The saturation field of the Hubbard model on the simple cubic lattice

Spin-½ electrons move on an infinite three-dimensional lattice. The bond vectors, in the lattice basis, are (1,0,0), (0,1,0), (0,0,1). Each site has six bonds.

  H = −Σ_bonds t T_ij + Σ_sites U d_i,

with T_ij = Σ_σ (c†_iσ c_jσ + h.c.), n_i = n_i↑ + n_i↓ and d_i = n_i↑ n_i↓. Here t = 1 and U = 16. There is n = 1 electron per site. A field adds −ω times the total Sᶻ. What is the least ω = ω_c at which the state with all spins up is a ground state?

Bounds are rounded outwards (lower ones down, upper ones up), and Lanczos's values of Δ up; a tiny safety margin can shift even round values. Percentages come from the printed bounds.

A lower bound on ω_c. The polarized state cannot hop, and is an eigenstate of H with energy 0 per site. If one flipped spin changes H by Δ, a dilute gas of them wins for ω < −Δ. Apply S⁻_i, summed over the cells R with phase exp(ik·R) at k = (π, π, π). Lanczos's recursion from this state has the diagonal elements 0, 16, 16, 16, 16 and squared couplings 24, 36, 340/9, 308/9. Two vectors give Δ = 8 − √(64 + 24) ≤ −1.3808, and further ones −1.5486, −1.5747 and −1.5785.
A larger basis has every configuration, up to translation, that H reaches in a few steps from a flip within one site. With 129 of them, the lowest Δ is about 0.000 at k = (0, 0, 0), −0.248 at (0, 0, π/2), −0.492 at (0, 0, π), −0.756 at (0, π, π/2), −1.015 at (0, π, π), −1.168 at (2π/3, 2π/3, 2π/3) and −1.579 at (π, π, π). At k = (π, π, π) the proved bounds are:
steps | configurations | ω_c is at least
1 | 7 | 1.3808
2 | 25 | 1.5486
3 | 63 | 1.5747
4 | 129 | 1.5786
6 | 377 | 1.5792
Going on to 833 configurations adds nothing at this precision.
The flip can also fall apart. A hole at k = (π, π, π) changes H by at most −6.0000, and a distant down electron at k = (0, 0, 0) by at most 10.0000, which together prove nothing.

An upper bound. Spread the terms of one cell of H − ωSᶻ − μ Σ n_i over equivalent places in a cluster operator h. The whole is then a positive sum of symmetric copies of h, so if all spins up is lowest in each, it is an exact ground state. The table has the least ω for which this was proved, with each type of term's total shared equally and with the shares optimized. Sites are named by position, so 100 is the site at (1,0,0).
row | sites | bonds | equal weights | optimized | excess over 1.5792 | seconds
(a) | 000 001 | 1 | 6.423 | 6.423 | 307% | <0.1
(b) | 000 001 010 | 2 | 6.021 | 4.849 | 207% | <0.1
(c) | 000 001 010 011 | 4 | 4.299 | 4.299 | 172% | <0.1
(d) | 000 001 010 100 | 3 | 6.509 | 4.001 | 153% | <0.1
(e) | 000 001 010 011 100 | 5 | 4.739 | 3.697 | 134% | 0.2
(f) | 001 010 011 012 021 | 4 | 7.192 | 3.447 | 118% | 0.1
(g) | 000 001 010 011 100 101 | 7 | 4.070 | 3.425 | 117% | 0.4
(h) | 001 010 011 012 021 111 | 5 | 7.934 | 3.049 | 93% | 0.4
(i) | 000 001 010 011 100 101 110 | 9 | 3.721 | 3.259 | 106% | 1
(j) | 011 101 110 111 112 121 211 | 6 | 8.692 | 2.745 | 74% | 2

Row (a), with sites numbered from 1 as listed, has bonds 12. At ω = 6.43 and μ = 2.793, take
  h = −3 T_12 + 16(d_1 + d_2)/2 − 2.793(n_1 + n_2)/2 − 6.43(Sᶻ_1 + Sᶻ_2)/2.
All spins up has −6.008. With Sᶻ lower by ½, 1, 3/2, … the lowest levels exceed that by about 0.004, 0.004, 3.22, 6.43. So ω_c ≤ 6.43. The table's 6.423 has a separate certificate, not shown, with less rounded coefficients.

Row (b) has bonds 12 13. At ω = 4.85 and μ = 5.59, take
  h = −3(T_12 + T_13)/2 + 12.424 d_1 + 3.576(d_2 + d_3)/2 − 5.409 n_1 − 0.181(n_2 + n_3)/2 − 2.425 Sᶻ_1 − 2.425(Sᶻ_2 + Sᶻ_3)/2.
All spins up has −8.015. The levels exceed that by about 0.02, 0.0004, 0.30, 1.02, 3.52, 4.85. So ω_c ≤ 4.85. The table's 4.849 has a separate certificate.

Row (f) has bonds 13 23 34 35. At ω = 3.45 and μ = 6.048, take
  h = −3(T_13 + T_23 + T_34 + T_35)/4 + 4.277(d_1 + d_2 + d_4 + d_5)/4 + 11.723 d_3 − 0.577(n_1 + n_2 + n_4 + n_5)/4 − 5.471 n_3 − 1.726(Sᶻ_1 + Sᶻ_2 + Sᶻ_4 + Sᶻ_5)/4 − 1.724 Sᶻ_3.
All spins up has −7.773. The levels exceed that by about 0.004, 0.0008, 0.14, 0.30, 0.49, 0.64, 0.88, 0.99, 2.94, 3.45. So ω_c ≤ 3.45. The table's 3.447 has a separate certificate.

Row (h) has bonds 13 23 34 35 36. At ω = 3.05 and μ = 6.667, take
  h = −3(T_13 + T_23 + T_34 + T_35 + T_36)/5 + 4.476(d_1 + d_2 + d_4 + d_5 + d_6)/5 + 11.524 d_3 − 1.127(n_1 + n_2 + n_4 + n_5 + n_6)/5 − 5.54 n_3 − 1.526(Sᶻ_1 + Sᶻ_2 + Sᶻ_4 + Sᶻ_5 + Sᶻ_6)/5 − 1.524 Sᶻ_3.
All spins up has −8.192. The levels exceed that by about 0.09, 0.0003, 0.20, 0.20, 0.43, 0.43, 0.70, 0.67, 0.97, 0.92, 2.77, 3.05. So ω_c ≤ 3.05. The table's 3.049 has a separate certificate.

Row (j) is best, and equal weights reach only 3.721. Result: 1.5792 ≤ ω_c ≤ 2.745. So no larger complex can lie more than 1.1658 per flip below the best of the trial states. The upper bound comes from row (j), by a separate certificate that is not shown.